Exactly solvable pieces for the SU(5) Heisenberg model on the Shastry–Sutherland lattice, J = (1, 3/4)

SU(5) spins, each with five colours, sit on the infinite Shastry–Sutherland lattice (a square lattice with orthogonal diagonal dimers, equivalent to the tiling 3².4.3.4). Its 2D cell has four sites (A1 to A4), and A2(−1,0) is A2 shifted by (−1,0) cells. Each cell's ten bonds form two symmetry classes:
class 1, J₁ = 1: A1–A2, A1–A2(−1,0), A1–A3, A1–A3(0,1), A2–A4, A2–A4(0,1), A3–A4, A3–A4(−1,0) (making a connected net)
class 2, J₂ = 3/4: A1–A4(−1,1), A2–A3 (making dimers)
H = Σ J Pᵢⱼ counts each bond once, and Pᵢⱼ swaps two sites' colours. Bound the ground-state energy per site, e.

Decimal bounds are rounded outwards (lower ones down, upper ones up). Gaps and percentages come from the printed numbers.

Let pₖ be the mean of ⟨P⟩ over class k. The classes have 2 and 1/2 bonds per site, so e = 2p₁ + (3/8)p₂. An operator inequality on a small piece, averaged over its symmetry copies, constrains p₁ and p₂ in any state. Minimizing e under such constraints gives a lower bound. A piece's sites are numbered as listed. The sum C of all swaps within a set equals Σ (column − row) over the boxes of its Young diagram, which has at most five rows, and subsets' diagrams combine by the Littlewood–Richardson rule. Diagrams are given by row lengths, in the order of the C terms.

Single bonds allow −1 ≤ p₁, p₂ ≤ 1, so e ≥ −19/8, with the optimum p = (−1, −1).

Stars.
(a) On the five-arm star {A1, A2, A3, A2(−1,0), A3(0,1), A4(−1,1)}, P₁₂+P₁₃+P₁₄+P₁₅+P₁₆ = C(1…6) − C(2…6) has minimum −4, at [2,1⁴] [2,1³] (C = −9, −5), and next −3, for example at [2,2,1,1] [2,2,1] (C = −5, −2). Its bonds 1–2, 1–3, 1–4, 1–5 (class 1) and 1–6 (class 2) give 4p₁ + p₂ ≥ −4, which the last optimum's −5 violates.
By p₁ ≥ −1 and (a), e = (1/2)p₁ + (3/8)(4p₁ + p₂) ≥ −1/2 − 3/2 = −2, now at p = (−1, 0).

Simplices gain nothing, as p = (−1, 0) still satisfies the one inequality kept for these pieces: 2p₁ + p₂ ≥ −3, from equal weights on the triangle {A1, A2, A3}.

Complete multipartite pieces gain nothing, as p = (−1, 0) still satisfies the one inequality kept for these pieces: 4p₁ ≥ −4, from equal weights on the square {A1, A4, A2, A3} (opposite corners first).

Pieces with weighted inner bonds.
(b) On the triangle {A1, A2, A3}, 2(P₁₂+P₁₃) − P₂₃ = 2C(1…3) − 3C(2,3) has minimum −3, at [1³] [1,1] (C = −3, −1) and [2,1] [2] (C = 0, 1), and next 3, for example at [2,1] [1,1] (C = 0, −1). Its bonds 1–2, 1–3 (class 1) and 2–3 (class 2), counted with their weights, give 4p₁ − p₂ ≥ −3, which the last optimum's −4 violates.
By (a) and (b), e = (7/16)(4p₁ + p₂) + (1/16)(4p₁ − p₂) ≥ −7/4 − 3/16 = −31/16, now at p = (−7/8, −1/2).

Trial states give upper bounds.
A group of n sites, antisymmetrized in n colours, has P = −1 inside. Between groups of n and m sites with s colours in common, ⟨P⟩ = s/(nm).
Colour {A1, A2, A3, A4} with 1,2,3,4, {A1(0,1), A2(0,1), A3(0,1), A4(0,1)} with 1,2,3,5 and {A1(0,2), A2(0,2), A3(0,2), A4(0,2)} with 1,2,4,5, and repeat by (1,1) and (1,−2). Then p₁ = (12 × (−1) + 12 × 3/16)/24 = −13/32 and p₂ = (3 × (−1) + 3 × 3/16)/6 = −13/32, so e ≤ −247/256 < −0.9648.
Colour {A1, A2(−1,0), A3(0,1), A4(−1,1)} with 1,2,3,4, {A2, A1(1,0), A4(0,1)} with 1,3,5 and {A3, A4, A2(0,−1), A3(1,0), A1(1,−1)} with 1,2,3,4,5, and repeat by (1,1) and (1,−2). Then p₁ = (11 × (−1) + 3 × 1/6 + 10 × 1/5)/24 = −17/48 and p₂ = (3 × (−1) + 2 × 1/5 + 1/4)/6 = −47/120, so e ≤ −821/960 < −0.8552.
Random colours have e = 19/40, and the first state gains 1843/1280 on that.

Each row keeps the pieces above it, except in the last column. Gaps run from the exact fractions above to the −247/256 of the first state, relative to that gain.
pieces added | inequalities kept for these pieces (the strongest for each left side) | e ≥ | gap | e ≥ from these and single bonds
single bonds | 4 | −2.3750 | 98% | −2.3750
stars | 5 | −2.0000 | 72% | −2.0000
simplices | 1 | −2.0000 | 72% | −2.3750
complete multipartite pieces | 1 | −2.0000 | 72% | −2.3750
pieces with weighted inner bonds | 35 | −1.9375 | 68% | −2.3750
Of the inequalities kept in all rows together, 38 aren't printed above, as no bound in the table needs them.

So −1.9375 ≤ e ≤ −0.9648. The first state leaves slack 63/32 in (a) and 57/32 in (b). Multiplied by 7/16 and 1/16, that is 89% and 11% of the gap of 249/256. With e ≤ −247/256, single bonds and the lettered inequalities force −0.875 ≤ p₁ ≤ −0.294; p₂ ≤ 0.612. Separable pairs have p₁ ≥ 0, so there are entangled bonds in class 1.

Varying J₂ alone needs no new inequality. The bound is then a broken line:
J₂ | optimal p | e ≥
0 to 1 | (−7/8, −1/2) | −7/4 − (1/4)J₂
1 to 2 | (−3/4, −1) | −3/2 − (1/2)J₂